Frustrating spins 1 on a ring of 7 with one edge capped

All 8 sites have spin s = 1. H = Σ J Sᵢ·Sⱼ over 9 bonds:
J = 3 on 1–8
J = 1 on 1–2, 1–7, 3–4, 4–5, 5–6, 6–7
J = x on 2–3, 2–8
As x rises from 0, bound the first point x* at which the ground state's total spin changes.

Bounds are rounded outwards (lower ones down, upper ones up), and the intercepts and slopes of the states' lines are rounded up. Percentages come from the printed bounds.

Write H = A + xB. For x ≤ 0, Lieb–Mattis applies to the sublattices {1,4,6} and {2,3,5,7,8}, of spins 3×1 = 3 and 5×1 = 5, so S = 2. Let E be the lowest energy with S = 2, and F that of the other 8 sectors. Certified diagonalization (<0.1 s) gives, at x = 0:
S | multiplets | energy ≥ | slope ⟨B⟩ ≤
0 | 91 | −12.133 | −1.011
1 | 232 | −12.560 | −0.299
2 | 280 | −12.859 | 1.507
3 | 238 | −11.483 | 1.569
4 | 154 | −9.523 | 1.686
5 | 76 | −6.826 | 1.773
The 3 sectors left out have energy ≥ −3.246.

Split B into solvable pieces, with S(…) summing spins:
  S₂·S(3,8) ≥ −1×(2 + 1) = −3
So B ≥ −3. By Weyl, F ≥ −12.56 − 3x while E's state at x = 0 gives E ≤ −12.858 + 1.507x, so x* ≥ 0.298/4.507 ≥ 0.0661.

E and F are concave, so they lie above their chords and below their states' lines ⟨A⟩ + x⟨B⟩. The spin holds while one of E's lines is under F's chords, and has changed once one of F's lines is under E's chords. A coarse scan first finds the spin changed at x = 0.5, so start there.
x = 0.5: E ≥ −12.273 with line −12.571 + 0.599x, and F ≥ −12.858 (S = 1) with line −12.407 − 0.898x.
  −12.858 + 1.507x minus F's chord is −0.298 at 0 and 0.7535 at 0.5, so x* ≥ 0.5×0.298/1.0515 ≥ 0.141.
  S = 1's line from x = 0, −12.559 − 0.299x, minus E's chord is 0.3 at 0 and −0.4355 at 0.5, so x* ≤ 0.5×0.3/0.7355 ≤ 0.204.
x = 0.17: E ≥ −12.616 with line −12.843 + 1.347x, and F ≥ −12.628 (S = 1) with line −12.542 − 0.5x.
  −12.843 + 1.347x minus F's chord is −0.283 at 0 and 0.01399 at 0.17, so x* ≥ 0.17×0.283/0.29699 ≥ 0.1619.
  −12.542 − 0.5x minus E's chord is 0.317 at 0 and −0.011 at 0.17, so x* ≤ 0.17×0.317/0.328 ≤ 0.1643.
x = 0.163: E ≥ −12.6245 with line −12.8452 + 1.3546x, and F ≥ −12.6241 (S = 1) with line −12.5438 − 0.4921x.
  [0, 0.163] is safe: at worst, at 0.163, −12.6244 < −12.6241.
  −12.8452 + 1.3546x minus F's chord is −0.0003002 at 0.163 and 0.013082 at 0.17, so x* ≥ 0.163 + 0.007×0.0003002/0.0133822 ≥ 0.1631.
  −12.5438 − 0.4921x minus E's chord is 0.0004877 at 0.163 and −0.011457 at 0.17, so x* ≤ 0.163 + 0.007×0.0004877/0.0119447 ≤ 0.1633.

So 0.1631 ≤ x* ≤ 0.1633. The width is 0.12% of the lower end, and Weyl's bound reached 41% of that end. To first order in x, S = 1 would cross at (−12.56 + 12.859)/(1.507 + 0.299) ≈ 0.166. Classical spins start to cant near 0.161. Further diagonalization finds a ground state with S = 1 at x = 0.164 and 0.5; S = 0 at x = 1, 1.5, 2, 3, 5 and 10.